Random isotopes in a harmonic square-kagome lattice: the zero-point energy

Atoms of mass 1 on the infinite square-kagome lattice (a square array of squares of A sites, whose facing sides form triangles with a shared tip B) have one displacement x each. An A site (2/3 of all) has 2 square bonds and 2 tip bonds, and a B site has 4 tip bonds. A bond costs ½K(x_i − x_j)², with K = 1 (square) and 2 (tip). Independently, with probability 1/3, each A atom has its mass multiplied by 1/2.
Bound the quantum ground-state energy per atom, e, with ħ = 1.

Bounds and ranges, including those in percent, are rounded outwards (lower ends down, upper ends up). Gaps and other percentages come from the printed bounds.

Let ξ = 1 or 2 be the factor on an A atom's inverse mass, so that ξ_k = ⟨ξᵏ⟩ = 4/3, 2, 10/3, 6. With D the force-constant matrix in mass-weighted coordinates, e = ½ tr √D per atom. This is 1.225303 to 1.225344 if every ξ = 1, and 1.549666 to 1.549708 if every ξ = 2. It is jointly concave in the ξ's and, as a trace norm, jointly convex in their square roots. By Jensen's inequality, the uniform crystal with ξ = 4/3 gives e ≤ 1.34602, and that with ξ = 1.295 ≤ ⟨√ξ⟩² gives e ≥ 1.33290. With Φ the force constants, D has the spectrum of D′ = √Φ M⁻¹ √Φ, which is linear in the ξ's. Raising one ξ lowers D′^(−1/2), and with it the slope of e in any other, so e is also concave in the probability. Two pure domains thus give e ≥ 2/3 × 1.225303 + 1/3 × 1.549666 ≥ 1.33342.

At most μ₀ = 1 mode per atom can have ω > 0. The moments μ_k = tr Dᵏ per atom are sums over closed walks on the atoms. Staying has the weight 6/m on A and 8/m on B, and stepping along a bond −K/m. Using one A atom j times brings a factor ξ_j:
μ₁ = 8/3 + 4ξ₁ = 8
μ₂ = 64/3 + (32/3)ξ₁ + 24ξ₂ + (4/3)ξ₁² = 2320/27
μ₃ = 512/3 + 128ξ₁ + 96ξ₂ − 16ξ₁² + 144ξ₃ + 24ξ₁ξ₂ = 9440/9
μ₄ = 4096/3 + (4096/3)ξ₁ + (3328/3)ξ₂ − (128/3)ξ₁² + 768ξ₃ − (640/3)ξ₁ξ₂ + 864ξ₄ + 192ξ₁ξ₃ + (292/3)ξ₂² + (8/3)ξ₁²ξ₂ + (4/3)ξ₁⁴ = 3343696/243

Now 2e sums ω over the modes, and μ_k sums ω²ᵏ. By Hölder's inequality, e ≤ ½√(μ₀μ₁) ≤ 1.4143 and e ≥ ½√(μ₁³/μ₂) ≥ 1.2205. Polynomials that are nonnegative for ω ≥ 0 and have no odd power beyond ω, summed over the modes, do better:
(ω − 2)²(ω − 4)²(ω² + 12ω + 44) = ω⁶ − 48ω⁴ + 1200ω² − 3456ω + 2816 ≥ 0, so 6912e ≤ 2816μ₀ + 1200μ₁ − 48μ₂ + μ₃, or e ≤ 1.3514.
ω(ω − 3)²(ω − 4)²(61ω³ + 854ω² + 4309ω + 8232) = 61ω⁸ − 3194ω⁶ + 64621ω⁴ − 762480ω² + 1185408ω ≥ 0, so 2370816e ≥ 762480μ₁ − 64621μ₂ + 3194μ₃ − 61μ₄, or e ≥ 1.2898.

Such polynomials with n double roots need the moments up to μ_2n, and the best roots are Gauss nodes. The moments are exact, from an expansion in the fluctuations of ξ with the listed number of terms.
n | μ_2n/μ_(2n−1) | terms | e ≥ | e ≤ | gap/upper bound | seconds from n − 1 to n
2 | 13.1 | 123 | 1.302 | 1.349 | 3.5% | 0.002
3 | 14.2 | 449 | 1.3214 | 1.3384 | 1.3% | 0.003
4 | 14.7 | 1607 | 1.3275 | 1.3358 | 0.62% | 0.006
5 | 15.0 | 5466 | 1.3302 | 1.3349 | 0.35% | 0.01
6 | 15.1 | 18513 | 1.33160 | 1.33439 | 0.21% | 0.04
8 | 15.3 | 201496 | 1.33267 | 1.33399 | 0.099% | 0.6
10 | 15.4 | 2133698 | 1.33316 | 1.33386 | 0.052% | 9
The moments haven't caught up with the lower bound from uniform crystals, and 1.33342 ≤ e ≤ 1.33386.

The random mixture lies at most 0.033% above two pure domains. At other probabilities, with n = 9 or the domains for the lower bound:
probability | μ₁ | μ₂ | e ≥ | e ≤ | excess over domains
0.1 | 106/15 | 65.88 | 1.25773 (domains) | 1.25809 | at most 0.028%
0.25 | 23/3 | 78.75 | 1.30639 (domains) | 1.30684 | at most 0.035%
0.5 | 26/3 | 301/3 | 1.38748 (domains) | 1.38799 | at most 0.037%
0.75 | 29/3 | 1465/12 | 1.46857 (domains) | 1.46900 | at most 0.029%
0.9 | 154/15 | 10141/75 | 1.51722 (domains) | 1.51754 | at most 0.021%